Sums of squares for a spin-½ chain with XIZ, XZ and ZX terms

Each site n ∈ ℤ has a spin ½, with Pauli matrices Xₙ, Yₙ, Zₙ, and

H = Σₙ [XₙZₙ₊₂ − 1.5 XₙZₙ₊₁ − 0.75 ZₙXₙ₊₁].

Bound the ground-state energy per site, e, by writing H as a constant plus squares.

Bounds are rounded outwards (lower ones down, upper ones up), but values after ≈ are rounded to the nearest. Gaps come from the printed numbers.

Term by term, e ≥ −3.25. Anticommuting terms do better, with a term shared among its translates where that helps: (−0.75X₁Z₂ − 0.75X₂Z₃)² = 1.125 and (X₁Z₃ − 0.375Z₁X₂ − 0.375Z₂X₃)² = 1.28125, so e ≥ −√1.125 − √1.28125 ≥ −2.193.

A square A†A has a nonnegative mean, and a Pauli string's lies in [−1, 1]. Write ≃ for equality once summed over translates.
A = 1 + X₁X₂ − Y₁Y₂ + Z₁Z₂ has A†A = 4 + 4X₁X₂ − 4Y₁Y₂ + 4Z₁Z₂.
B = 11 − 5X₁Z₂ − 5Z₁X₂ + 4Z₁Z₂ − 3X₂Z₃ − Y₂Y₃ − 3Z₂Z₃ + 5X₁Z₃ has B†B = 231 − 30X₁X₂ − 140X₁Z₂ + 50Y₁Y₂ − 110Z₁X₂ + 88Z₁Z₂ − 6X₂X₃ − 66X₂Z₃ − 22Y₂Y₃ + 6Z₂X₃ − 116Z₂Z₃ + 140X₁Z₃ + 6Z₁Z₃ ≃ 231 − 36X₁X₂ − 206X₁Z₂ + 28Y₁Y₂ − 104Z₁X₂ − 28Z₁Z₂ + 140X₁Z₃ + 6Z₁Z₃.
The summand of H is then ≃ (1/20) A†A + (1/140) B†B − 37/20 + (2/35) X₁X₂ − (1/35) X₁Z₂ − (1/140) Z₁X₂ − (3/70) Z₁Z₃, so e ≥ −37/20 − 2/35 − 1/35 − 1/140 − 3/70 = −139/70 ≈ −1.9857.

A better choice:
C = 8 + iY₁ − 4X₂Z₃ − 4X₃Z₄ + 4X₁Z₃ − X₂Z₄ + 3X₃Z₅ has C†C = 123 − 32X₁X₂ + 8X₂X₃ − 64X₂Z₃ − 64X₃Z₄ + 8Z₃Z₄ − 24Z₄Z₅ + 64X₁Z₃ − 8Z₁Z₃ − 16X₂Z₄ + 48X₃Z₅ − 8X₁X₂Z₃Z₄ − 6X₂X₃Z₄Z₅ ≃ 123 − 24X₁X₂ − 128X₁Z₂ − 16Z₁Z₂ + 96X₁Z₃ − 8Z₁Z₃ − 14X₁X₂Z₃Z₄.
D = 12 − iY₃ − 6Y₁Y₂ + 3Z₁Z₂ + X₂X₃ − 5X₂Z₃ + 2Y₂Y₃ − 6Z₂X₃ + 5X₁Z₃ + 3Y₁Y₃ + 3X₂Z₄ has D†D = 299 − 14X₁X₂ − 132Y₁Y₂ + 72Z₁Z₂ + 34X₂X₃ − 142X₂Z₃ + 72Y₂Y₃ − 164Z₂X₃ − 16Z₂Z₃ + 6X₃Z₄ − 30Z₃Z₄ − 10X₁X₃ + 120X₁Z₃ + 48Y₁Y₃ − 6Z₁X₃ + 72X₂Z₄ + 30X₁X₂Z₃Z₄ + 18Y₁X₂Y₃Z₄ ≃ 299 + 20X₁X₂ − 136X₁Z₂ − 60Y₁Y₂ − 164Z₁X₂ + 26Z₁Z₂ − 10X₁X₃ + 192X₁Z₃ + 48Y₁Y₃ − 6Z₁X₃ + 30X₁X₂Z₃Z₄ + 18Y₁X₂Y₃Z₄.
E = 5 + iY₁ − 6iY₃ − 8X₂X₃ − 9X₂Z₃ + 8Y₂Y₃ − 2Z₂X₃ − 4X₃Z₄ − X₁Z₃ − 3Y₁Y₃ + 3X₂Z₄ has E†E = 310 + 18X₁X₂ − 48Y₁Y₂ + 4X₂X₃ − 218X₂Z₃ + 116Y₂Y₃ − 164Z₂X₃ + 104Z₂Z₃ − 88X₃Z₄ − 102Z₃Z₄ + 12X₁X₃ − 10X₁Z₃ − 42Y₁Y₃ + 6Z₁X₃ + 2Z₁Z₃ + 94X₂Z₄ + 16Z₂Z₄ − 6X₁X₂Z₃Z₄ − 18Y₁X₂Y₃Z₄ ≃ 310 + 22X₁X₂ − 306X₁Z₂ + 68Y₁Y₂ − 164Z₁X₂ + 2Z₁Z₂ + 12X₁X₃ + 84X₁Z₃ − 42Y₁Y₃ + 6Z₁X₃ + 18Z₁Z₃ − 6X₁X₂Z₃Z₄ − 18Y₁X₂Y₃Z₄.
The summand of H is then ≃ 0.0039 C†C + 0.00225 D†D + 0.00225 E†E − 1.84995 − 0.0009 X₁X₂ − 0.0063 X₁Z₂ − 0.018 Y₁Y₂ − 0.012 Z₁X₂ − 0.0006 Z₁Z₂ − 0.0045 X₁X₃ + 0.0046 X₁Z₃ − 0.0135 Y₁Y₃ − 0.0093 Z₁Z₃ + 0.0006 X₁X₂Z₃Z₄, so e ≥ −1.92025, after subtracting the sizes of the leftover strings.

Matrix-product states of bond dimension χ give e ≤ −1.759 (χ = 2), −1.7647 (χ = 4) and −1.7648 (χ = 8 to 32). From its unrounded means, the best has ⟨C†C⟩ = 12.3, ⟨D†D⟩ = 13.9 and ⟨E†E⟩ = 13. With their weights these contribute 0.048 + 0.031 + 0.029 = 0.108 to its excess of about 0.155 over −1.92025, and the leftover strings the rest. The best product state found has −1.6250, which puts the correlation energy at about 0.1398. Gaps to −1.7648 below are fractions of that.

A semidefinite program finds the best squares built from all strings, of limited length, in a window of sites, with leftover terms of H bounded by their size:

most factors | most sites spanned | window | strings | e ≥ | gap | time
1 | 1 | 4 | 13 | −2.454 | 493% | 0.02 s
1 | 1 | 12 | 37 | −2.454 | 493% | 0.03 s
2 | 2 | 4 | 40 | −1.887 | 87% | 0.03 s
2 | 2 | 10 | 112 | −1.850 | 61% | 0.2 s
2 | 3 | 6 | 100 | −1.810 | 32% | 0.1 s
3 | 3 | 4 | 112 | −1.880 | 82% | 0.09 s
3 | 3 | 6 | 208 | −1.790 | 18% | 0.6 s
2 | 3 | 10 | 184 | −1.802 | 27% | 0.6 s
3 | 3 | 8 | 304 | −1.7729 | 5.8% | 3 s
3 | 4 | 6 | 397 | −1.790 | 18% | 2 s

So −1.7729 ≤ e ≤ −1.7648. The lower bound comes from the row (3, 3, 8), by a separate certificate that is not printed.

uncertified mean | best row's optimum | trial state
XₙZₙ₊₂ | −0.462 | −0.465
XₙZₙ₊₁ | 0.582 | 0.577
ZₙXₙ₊₁ | 0.583 | 0.579
XₙXₙ₊₁ | −0.353 | −0.365
YₙYₙ₊₁ | 0.254 | 0.233
ZₙZₙ₊₁ | −0.353 | −0.365
XₙXₙ₊₂ | 0.422 | 0.433
YₙYₙ₊₂ | 0.084 | 0.071
ZₙXₙ₊₂ | −0.458 | −0.461